A particle in a wavy disc with the harmonics 1, 2 and 3

A hard wall follows (0.6ρ cos t, ρ sin t), with ρ = 1 + 0.3 cos t + 0.1 cos 2t − 0.05 cos 3t. Bound the lowest eigenvalue λ of the continuum −∇² inside.

Bounds, including those on the sums u and v, are rounded outwards (lower ones down, upper ones up). Percentages come from the printed bounds.

The area is 0.63075π, so Faber–Krahn gives λ ≥ 9.168. In polar coordinates, these two sums solve −∇²ψ = k²ψ exactly, for k = 3.09 and 3.22:

u = J₀(3.09r) + 0.71 J₁(3.09r) cos θ − 0.4 J₂(3.09r) cos 2θ − 0.53 J₃(3.09r) cos 3θ
v = J₀(3.22r) + 0.71 J₁(3.22r) cos θ − 0.26 J₂(3.22r) cos 2θ − 0.51 J₃(3.22r) cos 3θ

Along the part of the wall that symmetry doesn't repeat, with each term rounded to three decimals and left out if that gives zero:

t | r, θ | u on the wall | v on the wall
0° | 0.810, 0.0° | −0.050 + 0.352 − 0.179 − 0.115 = 0.008 | −0.101 + 0.333 − 0.120 − 0.121 = −0.009
15° | 0.851, 24.1° | −0.111 + 0.300 − 0.123 − 0.039 = 0.027 | −0.160 + 0.278 − 0.082 − 0.041 = −0.005
30° | 0.945, 43.9° | −0.231 + 0.189 − 0.007 + 0.104 = 0.055 | −0.274 + 0.165 − 0.005 + 0.107 = −0.007
45° | 1.029, 59.0° | −0.315 + 0.099 + 0.091 + 0.180 = 0.055 | −0.347 + 0.079 + 0.058 + 0.184 = −0.026
60° | 1.054, 70.9° | −0.334 + 0.055 + 0.151 + 0.157 = 0.029 | −0.363 + 0.042 + 0.096 + 0.160 = −0.065
75° | 1.004, 80.9° | −0.293 + 0.034 + 0.185 + 0.080 = 0.006 | −0.329 + 0.028 + 0.119 + 0.082 = −0.100
90° | 0.900, 90.0° | −0.177 + 0.191 = 0.014 | −0.224 + 0.126 = −0.098
105° | 0.783, 99.1° | −0.008 − 0.058 + 0.165 − 0.049 = 0.050 | −0.059 − 0.055 + 0.111 − 0.052 = −0.055
120° | 0.687, 109.1° | 0.153 − 0.131 + 0.119 − 0.067 = 0.074 | 0.103 − 0.129 + 0.081 − 0.071 = −0.016
135° | 0.621, 121.0° | 0.272 − 0.212 + 0.063 − 0.061 = 0.062 | 0.225 − 0.211 + 0.043 − 0.066 = −0.009
150° | 0.570, 136.1° | 0.363 − 0.297 − 0.005 − 0.033 = 0.028 | 0.320 − 0.298 − 0.003 − 0.035 = −0.016
165° | 0.528, 155.9° | 0.437 − 0.371 − 0.071 + 0.012 = 0.007 | 0.398 − 0.375 − 0.049 + 0.013 = −0.013
180° | 0.510, 180.0° | 0.469 − 0.403 − 0.100 + 0.037 = 0.003 | 0.431 − 0.407 − 0.070 + 0.040 = −0.006

A fine grid with a bound on the second derivative proves u ≥ 0.0027 and v ≤ −0.0036 on the whole wall. As v(0) = 1, a nodal domain of v lies inside, so λ ≤ 3.22² = 10.3684. If u were negative somewhere inside, that nodal domain would have the level 3.09², and so by Faber–Krahn an area of at least 0.6056π. For r ≤ 0.2, |Jₘ(x)| ≤ (x/2)ᵐ/m! gives u ≥ J₀(0.618) − 0.242 > 0. The remaining area 0.59075π is too small. So u is positive, and by Barta λ ≥ 3.09² = 9.5481. Linear programs for the coefficients, which must leave a margin for the gaps in the grid, give:

highest order | lower | upper | gap/upper | time
0 | 5.19 | none found | – | 0.2 s
1 | 6.5 | 12.7 | 49% | 0.5 s
2 | 8.5 | 11.8 | 28% | 0.4 s
4 | 9.88 | 10.17 | 2.9% | 0.7 s
7 | 9.95 | 10.09 | 1.4% | 1.0 s
11 | 10.003 | 10.040 | 0.37% | 1.4 s
17 | 10.013 | 10.029 | 0.16% | 2.1 s

The best lower bound, 10.013, beats Faber–Krahn by 9.2%.